When does the parabolic well first bind in the d wave? Pointwise and averaged bounds

Take H = −∇² − g v(r) (ħ = 1, mass ½) in the continuum in three dimensions, with v(r) = 1 − r² for r < 1 and v = 0 beyond. Bound states with ℓ = 2 appear at g = g₁, g₂, …. Write the radial function at zero energy as r²f, and bound g₁ by iterating from f₀ = 1. Compare the start 1 − 5r⁴/9, and the case of ℓ = 3.

Bounds are rounded outwards (lower ones down, upper ones up), and Temple's parameter ρ is rounded down. Errors and gaps come from the printed numbers.

Let h = Gf be the bounded solution of −h″ − 6h′/r = v f on r ≤ 1 with h′(1) = −5h(1), which joins on to the radial function 1/r³ outside. G has a positive kernel and eigenvalues 1/gⱼ, so g₁ lies between the extremes of f/Gf for any positive f (Collatz–Wielandt). Put fₙ₊₁ = Gfₙ.

v f₀ = 1 − r²
f₁ = 1/20 − r²/14 + r⁴/36
f₀/f₁ has its minimum 1/(1/20) = 20 at r = 0, and has its maximum 1/(2/315) = 315/2 = 157.5 at r = 1. Indeed f₀ − 20f₁ = 5r²(18 − 7r²)/63 ≥ 0.
v f₁ = 1/20 − 17r²/140 + 25r⁴/252 − r⁶/36
f₂ = 233/151200 − r²/280 + 17r⁴/5040 − 25r⁶/16632 + r⁸/3744
f₁/f₂ has its minimum (1/20)/(233/151200) = 7560/233 ≈ 32.446 at r = 0, and has its maximum (2/315)/(8/75075) = 715/12 ≈ 59.583 at r = 1.
v f₂ = 233/151200 − 773r²/151200 + r⁴/144 − 811r⁶/166320 + 1531r⁸/864864 − r¹⁰/3744
f₃ = 5623/144144000 − 233r²/2116800 + 773r⁴/5443200 − r⁶/9504 + 811r⁸/17297280 − 1531r¹⁰/129729600 + r¹²/763776
f₂/f₃ has its minimum (233/151200)/(5623/144144000) = 666380/16869 ≈ 39.503 at r = 0, and has its maximum (8/75075)/(7688/3618239625) = 48195/961 ≈ 50.151 at r = 1. Then f₄ is found in the same way, but not written out.

G is symmetric, so aᵢ₊ⱼ = ∫₀¹ r⁶ v fᵢ fⱼ dr depends only on i + j, and each aₖ/aₖ₊₁ is a Rayleigh quotient above g₁.
a₀ = 1/7 − 1/9 = 2/63 ≈ 0.03174603
a₁ = 1/140 − 17/1260 + 25/2772 − 1/468 = 8/15015 ≈ 0.0005328005, a₀/a₁ = 715/12 ≈ 59.58333
a₂ = 233/1058400 − 773/1360800 + 1/1584 − 811/2162160 + 1531/12972960 − 1/63648 = 7688/723647925 ≈ 0.00001062395, a₁/a₂ = 48195/961 ≈ 50.15088
a₃ = 15328/68746552875 ≈ 2.229639×10⁻⁷, a₂/a₃ = 91295/1916 ≈ 47.64875
a₄ ≈ 4.763464×10⁻⁹, a₃/a₄ ≈ 46.80709

Temple's inequality needs a number ρ ≤ g₂. Here Tr G = ∫₀¹ r v dr/5 = 1/20 = 0.05, so g₁ ≤ a₁/a₂ ≤ 50.16 gives g₂ ≥ 1/(1/20 − 1/50.16) ≥ 33.2, which is no use, being below g₁. Likewise Tr G² = 11/18900 ≈ 0.00058201 gives g₂ ≥ 73.6. With ρ = 73.6, g₁ ≥ (ρaₖ₊₁ − aₖ)/(ρaₖ₊₂ − aₖ₊₁) if the numerator is positive, and k = 0 gives about 0.00746809/0.000249122. The row for fₙ gives the extremes of fₙ₋₁/fₙ, and then Temple's lower and Rayleigh's upper bound from the unrounded moments up to a₂ₙ, each pair with its relative gap.

iterate | least ratio | greatest | gap/g₁ | Temple | Rayleigh | gap/g₁
f₁ | 20.0 | 158 | 298% | 29.9 | 50.2 | 44%
f₂ | 32.4 | 59.6 | 59% | 45.33 | 46.81 | 3.2%
f₃ | 39.5 | 50.2 | 23% | 46.17 | 46.377 | 0.45%
f₄ | 43.1 | 47.7 | 9.9% | 46.278 | 46.311 | 0.071%

A validated node count gives 46.2973 < g₁ < 46.2974, and g₂ ≈ 114.7. Measured from the middle of that interval, the last step divided the least ratio's error by 2.1 and Rayleigh's by 5.8. Knowing g₂ ≥ 114 would raise Temple's bound at f₂ to 46.220, and cut its error from 2.1% to 0.17%.

Starting instead from f₀ = 1 − 5r⁴/9:
v f₀ = 1 − r² − 5r⁴/9 + 5r⁶/9
f₁ = 49/1080 − r²/14 + r⁴/36 + 5r⁶/594 − 5r⁸/936
f₀/f₁ has its minimum 1/(49/1080) = 1080/49 ≈ 22.041 at r = 0, and has its maximum (4/9)/(24/5005) = 5005/54 ≈ 92.685 at r = 1. Indeed f₀ − (1080/49)f₁ = 5r²(138996 − 103103r² − 16380r⁴ + 10395r⁶)/441441 ≥ 0.
v f₁ = 49/1080 − 883r²/7560 + 25r⁴/252 − 23r⁶/1188 − 425r⁸/30888 + 5r¹⁰/936
f₂ = 9613/7207200 − 7r²/2160 + 883r⁴/272160 − 25r⁶/16632 + 23r⁸/123552 + 17r¹⁰/185328 − 5r¹²/190944
f₁/f₂ has its minimum (49/1080)/(9613/7207200) = 980980/28839 ≈ 34.016 at r = 0, and has its maximum (24/5005)/(8896/103378275) = 61965/1112 ≈ 55.724 at r = 1.
a₀ = 1/7 − 1/9 − 10/99 + 10/117 + 5/243 − 25/1377 = 77024/4135131 ≈ 0.01862674
a₁ = 137344/392837445 ≈ 0.0003496204, a₀/a₁ = 7885/148 ≈ 53.27703
a₂ ≈ 7.187136×10⁻⁶, a₁/a₂ ≈ 48.64531
So a₁/a₂ gives g₁ ≤ 48.7, an error of 5.2% instead of 8.4%, and f₁/f₂ lies between 34.0 and 55.8, a gap of 47% instead of 59%.

For ℓ = 3, the radial function is r³f, −h″ − 8h′/r = v f with h′(1) = −7h(1), and aᵢ₊ⱼ = ∫₀¹ r⁸ v fᵢ fⱼ dr. From f₀ = 1:
v f₀ = 1 − r²
f₁ = 1/28 − r²/18 + r⁴/44
f₀/f₁ has its minimum 1/(1/28) = 28 at r = 0, and has its maximum 1/(2/693) = 693/2 = 346.5 at r = 1. Indeed f₀ − 28f₁ = 7r²(22 − 9r²)/99 ≥ 0.
v f₁ = 1/28 − 23r²/252 + 31r⁴/396 − r⁶/44
f₂ = 349/465696 − r²/504 + 23r⁴/11088 − 31r⁶/30888 + r⁸/5280
f₁/f₂ has its minimum (1/28)/(349/465696) = 16632/349 ≈ 47.656 at r = 0, and has its maximum (2/693)/(8/315315) = 455/4 = 113.75 at r = 1.
a₀ = 1/9 − 1/11 = 2/99 ≈ 0.02020202
a₁ = 1/252 − 23/2772 + 31/5148 − 1/660 = 8/45045 ≈ 0.0001776002, a₀/a₁ = 455/4 = 113.75
a₂ = 349/4191264 − 1273/5122656 + 5/16016 − 121/589680 + 67/954720 − 1/100320 = 59464/30248483265 ≈ 1.965851×10⁻⁶, a₁/a₂ = 671517/7433 ≈ 90.34266
a₃ ≈ 2.3543298×10⁻⁸, a₂/a₃ = 1196713/14332 ≈ 83.49937
a₄ ≈ 2.9103953×10⁻¹⁰, a₃/a₄ ≈ 80.89382
Tr G³ = 103/44144100 ≈ 2.3333×10⁻⁶ and g₁ ≤ a₁/a₂ ≤ 90.35 allow ρ = 100. Temple's quotient at f₂ is about (3.88479×10⁻⁷)/(5.56065×10⁻⁹), so the moments give 69.8 ≤ g₁ ≤ 80.9, while f₁/f₂ lies between 47.6 and 113.8. These gaps are 14% and 84% of the node count's g₁ ≈ 78.85.